Bounds without integrals for a linear rotor in an axial field

(a) A linear rotor has H = L² + V with V = −16 cos²θ − 2 cos³θ, in units of its rotational constant. E₀ is its lowest energy with L_z = 2. Enclose E₀ between the extremes of local energies.
(b) As in (a), with V = −16 cos²θ − 4 cos³θ.
(c) As in (a), with V = −16 cos²θ − 10 cos³θ.

Bounds are rounded outwards (lower ones down, upper ones up). Gaps and percentages come from the rounded numbers as printed.

(a) Writing ψ = f(θ) sin²θ e^(2iϕ) turns H into −∇² + V on f, where ∇²f = f″ + 5f′ cot θ, with weight sin⁵θ, and V gains the constant 6. With c = cos θ ∈ [−1, 1] and the constant 6 included, V = −2c³ − 16c² + 6.

The positive function φ = exp(−∫W dθ) has the local energy U = Hφ/φ = V + div W − W², where div W = W′ + 5W cot θ. Barta's inequality gives E₀ ≥ inf U. If φ has finite energy, its energy is an average of U, so E₀ ≤ sup U too.

With W = ac sin θ, U = a²c⁴ − 2c³ + (−a² + 7a − 16)c² + 6 − a, and inf U is largest near a = 2.96. For W = 3c sin θ,
  div W = 21c² − 3 and W² = 9c² − 9c⁴
  U = 9c⁴ − 2c³ − 4c² + 3
  U − 9/4 = 9c⁴ − 2c³ − 4c² + 3/4 = 9(c² − c/9 − 1/4)² + (1/3)(c − 3/4)² + c²/18 ≥ 0
so E₀ ≥ 9/4 = 2.25.

The same form can make sup U small instead. For W = 2c sin θ,
  div W = 14c² − 2 and W² = 4c² − 4c⁴
  U = 4c⁴ − 2c³ − 6c² + 4
  4 − U = −4c⁴ + 2c³ + 6c² = c²(c + 1)(6 − 4c) ≥ 0
so E₀ ≤ 4. Here φ is smooth and bounded.

With W = (bc + a) sin θ, U = b²c⁴ + (2ab − 2)c³ + (a² − b² + 7b − 16)c² + (6a − 2ab)c − a² − b + 6, and inf U is largest near a = 0.267 and b = 2.67. For W = (5c/2 + 1/4) sin θ,
  div W = 35c²/2 + 3c/2 − 5/2 and W² = −25c⁴/4 − 5c³/4 + 99c²/16 + 5c/4 + 1/16
  U = 25c⁴/4 − 3c³/4 − 75c²/16 + c/4 + 55/16
  U − 5/2 = 25c⁴/4 − 3c³/4 − 75c²/16 + c/4 + 15/16 = (25/4)(c² − 3c/50 − 3/8)² + (1 − c)(9c/400 + 43/800) + 31/6400 ≥ 0
so E₀ ≥ 5/2 = 2.5.

The same form can make sup U small instead. For W = (9c/4 + 3/8) sin θ,
  div W = 63c²/4 + 9c/4 − 9/4 and W² = −81c⁴/16 − 27c³/16 + 315c²/64 + 27c/16 + 9/64
  U = 81c⁴/16 − 5c³/16 − 331c²/64 + 9c/16 + 231/64
  15/4 − U = (1 − c)[(c − 1/20)²(81c/16 + 841/160) + (583c/6400 + 8159/64000)] ≥ 0
so E₀ ≤ 15/4 = 3.75. Here φ is smooth and bounded.

So 2.50 ≤ E₀ ≤ 3.75, a gap of 6.0% of the height above the bottom of the well (21.0). Numerically (uncertified) E₀ ≈ 2.966. On the same scale the lower bounds 2.25 and 2.50 miss it by 3.4% and 2.2%, and the upper bounds 4.00 and 3.75 by 4.9% and 3.7%.

(b) With c = cos θ ∈ [−1, 1] and the constant 6 included, V = −4c³ − 16c² + 6.

With W = ac sin θ, U = a²c⁴ − 4c³ + (−a² + 7a − 16)c² + 6 − a, and inf U is largest near a = 3.23. For W = 3c sin θ,
  div W = 21c² − 3 and W² = 9c² − 9c⁴
  U = 9c⁴ − 4c³ − 4c² + 3
  U − 9/5 = 9c⁴ − 4c³ − 4c² + 6/5 = (c − 2/3)²[9(c + 4/9)² + 8/9] + 2/135 ≥ 0
so E₀ ≥ 9/5 = 1.8.

The same form can make sup U small instead. For W = (3c/2) sin θ,
  div W = 21c²/2 − 3/2 and W² = 9c²/4 − 9c⁴/4
  U = 9c⁴/4 − 4c³ − 31c²/4 + 9/2
  9/2 − U = −9c⁴/4 + 4c³ + 31c²/4 = c²(c + 1)(25/4 − 9c/4) + 3c²/2 ≥ 0
so E₀ ≤ 9/2 = 4.5. Here φ is smooth and bounded.

With W = (bc + a) sin θ, U = b²c⁴ + (2ab − 4)c³ + (a² − b² + 7b − 16)c² + (6a − 2ab)c − a² − b + 6, and inf U is largest near a = 0.524 and b = 2.64. For W = (5c/2 + 1/2) sin θ,
  div W = 35c²/2 + 3c − 5/2 and W² = −25c⁴/4 − 5c³/2 + 6c² + 5c/2 + 1/4
  U = 25c⁴/4 − 3c³/2 − 9c²/2 + c/2 + 13/4
  U − 7/3 = 25c⁴/4 − 3c³/2 − 9c²/2 + c/2 + 11/12 = (25/4)(c² − 3c/25 − 3/8)² + (39/400)(c − 25/78)² + 277/9984 ≥ 0
so E₀ ≥ 7/3 > 2.33.

The same form can make sup U small instead. For W = (5c/3 + 7/6) sin θ,
  div W = 35c²/3 + 7c − 5/3 and W² = −25c⁴/9 − 35c³/9 + 17c²/12 + 35c/9 + 49/36
  U = 25c⁴/9 − c³/9 − 23c²/4 + 28c/9 + 107/36
  7/2 − U = −25c⁴/9 + c³/9 + 23c²/4 − 28c/9 + 19/36 = (c − 3/10)²[(1 − c)(25c/9 + 13/3) + 11/15] + (31c/450 + 323/4500) ≥ 0
so E₀ ≤ 7/2 = 3.5. Here φ is smooth and bounded.

So 2.33 ≤ E₀ ≤ 3.50, a gap of 5.1% of the height above the bottom of the well (22.8). Numerically (uncertified) E₀ ≈ 2.788. On the same scale the lower bounds 1.80 and 2.33 miss it by 4.3% and 2.0%, and the upper bounds 4.50 and 3.50 by 7.5% and 3.1%.

(c) With c = cos θ ∈ [−1, 1] and the constant 6 included, V = −10c³ − 16c² + 6.

With W = ac sin θ, U = a²c⁴ − 10c³ + (−a² + 7a − 16)c² + 6 − a, and inf U is largest near a = 4.03. For W = 4c sin θ,
  div W = 28c² − 4 and W² = 16c² − 16c⁴
  U = 16c⁴ − 10c³ − 4c² + 2
  U − 2/5 = 16c⁴ − 10c³ − 4c² + 8/5 = (c − 2/3)²[16(c + 17/48)² + 127/144] + (10/9)(c − 8/15)² ≥ 0
so E₀ ≥ 2/5 = 0.4.

The same form can make sup U small instead. For W = (c/2) sin θ,
  div W = 7c²/2 − 1/2 and W² = c²/4 − c⁴/4
  U = c⁴/4 − 10c³ − 51c²/4 + 11/2
  11/2 − U = −c⁴/4 + 10c³ + 51c²/4 = c²(c + 1)(41/4 − c/4) + 5c²/2 ≥ 0
so E₀ ≤ 11/2 = 5.5. Here φ is smooth and bounded.

With W = (bc + a) sin θ, U = b²c⁴ + (2ab − 10)c³ + (a² − b² + 7b − 16)c² + (6a − 2ab)c − a² − b + 6, and inf U is largest near a = 1.22 and b = 2.60. For W = (8c/3 + 7/6) sin θ,
  div W = 56c²/3 + 7c − 8/3 and W² = −64c⁴/9 − 56c³/9 + 23c²/4 + 56c/9 + 49/36
  U = 64c⁴/9 − 34c³/9 − 37c²/12 + 7c/9 + 71/36
  U − 1357/972 = (c − 2/3)²[(64/9)(c + 77/192)² + 679/5184] + (7/81)(c − 1/3)² ≥ 0
so E₀ ≥ 1357/972 > 1.39.

The same form can make sup U small instead. For W = (15c/8 + 7/4) sin θ,
  div W = 105c²/8 + 21c/2 − 15/8 and W² = −225c⁴/64 − 105c³/16 + 29c²/64 + 105c/16 + 49/16
  U = 225c⁴/64 − 55c³/16 − 213c²/64 + 63c/16 + 17/16
  129/64 − U = (c − 1/2)²[(1 − c)(225c/64 + 115/32) + 29/256] + (27/64)(c − 1/4)² ≥ 0
so E₀ ≤ 129/64 < 2.02. Here φ is smooth and bounded.

So 1.39 ≤ E₀ ≤ 2.02, a gap of 2.3% of the height above the bottom of the well (27.7). Numerically (uncertified) E₀ ≈ 1.694. On the same scale the lower bounds 0.40 and 1.39 miss it by 4.7% and 1.1%, and the upper bounds 5.50 and 2.02 by 14% and 1.2%.